Three electrons in a tilted box, in one dimension

Three electrons (ħ = m = 1) move in the continuum between hard walls at x = ±5, in the potential v(x) = 0.1x. They have the softened Coulomb repulsion w(r) = 0.5/√(r² + 0.25). E is the lowest doublet, and E′ the lowest quartet.

Bounds, including those on w, one-electron levels and Onsager's cost, are rounded outwards (lower ones down, upper ones up). Gaps come from the printed numbers.

The lowest one-electron levels are:
orbital | free wavenumber | energy to first order in v | certified at least
1 | (1/10)π | 0.049 + 0 | −0.101
2 | (1/5)π | 0.197 + 0 | 0.200
3 | (3/10)π | 0.444 + 0 | 0.475
4 | (2/5)π | 0.790 + 0 | 0.813
Dropping w gives E ≥ −2 × 0.101 + 0.200 = −0.002, and w ≥ w(10) ≥ 0.049 for each of three pairs raises that to 0.145.

Onsager: w is positive definite, so the three electrons with countercharges 0.7, 0.8 and 0.7 at −3.5, −1.75 and 1.5 have energy ≥ 0, self-terms included. In place of their repulsion, v gains 0.7w(|x + 3.5|) + 0.8w(|x + 1.75|) + 0.7w(|x − 1.5|), at a cost of ½(3 + 0.7² + 0.8² + 0.7²)w(0) + 0.56w(1.75) + 0.56w(3.25) + 0.49w(5) ≤ 2.598. The new levels give E ≥ 2 × 0.721 + 0.881 − 2.598 = −0.275, worse than dropping w.

A preliminary trial state gives E ≤ 0.84. Bazley's inequality w ≥ P[P(w + c)⁻¹P]⁻¹P − c holds for any projection P and shift c > 0. If P keeps the orbital products with energy under the cutoff 0.84 + 3c, all others stay at or above 0.84, and a finite matrix gives the bound. Projected singly, the pairs in the orbitals (1,1,2), even or odd under exchange, would trade means for harmonic means:
pair | number | ⟨w⟩ | 1/⟨1/(w + 0.02)⟩ − 0.02
(1,1) even | 1 | 0.481 | 0.345
(1,2) odd | 1.5 | 0.293 − 0.103 ≈ 0.190 | 0.159
(1,2) even | 0.5 | 0.293 + 0.103 ≈ 0.396 | 0.242
First order is about −0.002 + 0.481 + 1.5 × 0.190 + 0.5 × 0.396 ≈ 0.962. The cutoff 0.9 keeps eight doublets and gives 0.765. The best trial state's main configurations in the first eight orbitals have these uncertified weights.
orbitals | energy | in that matrix's lowest state | in the best trial state
(1,1,2) | −2 × 0.101 + 0.200 = −0.002 | 0.7984 | 0.7229
(1,1,3) | −2 × 0.101 + 0.475 = 0.273 | 0.1795 | 0.2164
(2,2,3) | 2 × 0.200 + 0.475 = 0.875 | 0.0102 | 0.0159
(1,1,4) | −2 × 0.101 + 0.813 = 0.611 | 0.0050 | 0.0112
(2,3,3) | 0.200 + 2 × 0.475 = 1.150 | left out | 0.0069
(1,2,4) | −0.101 + 0.200 + 0.813 = 0.912 | left out | 0.0067
(1,2,2) | −0.101 + 2 × 0.200 = 0.299 | 0.0036 | 0.0051
all others | – | 0.0033 | 0.0149

Rayleigh–Ritz gives upper bounds, and gaps are relative to w's effect, 0.835.
c | cutoff | states | lower | upper | gap | time
0.02 | 0.9 | 8 | 0.765 | 0.865 | 12% | 20 ms
0.3 | 1.74 | 24 | 0.812 | 0.842 | 3.6% | 30 ms
0.7 | 2.94 | 59 | 0.8261 | 0.8349 | 1.1% | 30 ms
1.5 | 5.34 | 156 | 0.8308 | 0.8331 | 0.28% | 40 ms
3 | 9.84 | 416 | 0.83220 | 0.83266 | 0.055% | 0.10 s
7 | 21.84 | 1454 | 0.832514 | 0.832548 | 0.0041% | 1.3 s
At the fixed cutoff 9.84, c = 0.15 gives 0.83027, c = 1.5 gives 0.83187, c = 3 gives 0.83220 and c = 3.3 gives only the omitted states' 9.84 − 3 × 3.3 = −0.06. Altogether 0.832514 ≤ E ≤ 0.832548.

The same method encloses the other state.
state | bound without w | main orbitals and weight | lower | upper | minus E
lowest quartet | 0.574 | (1,2,3), 95% | 1.1022463 | 1.1022491 | [0.2696983, 0.2697351]

Other repulsions give:
w | E | E′ − E
0.05/√(r² + 0.25) | [0.09545, 0.09548] | [0.53584, 0.53589]
0.125/√(r² + 0.25) | [0.23265, 0.23273] | [0.48013, 0.48022]
0.25/√(r² + 0.25) | [0.44767, 0.44789] | [0.39795, 0.39819]
0.75/√(r² + 0.25) | [1.16666, 1.16715] | [0.18080, 0.18131]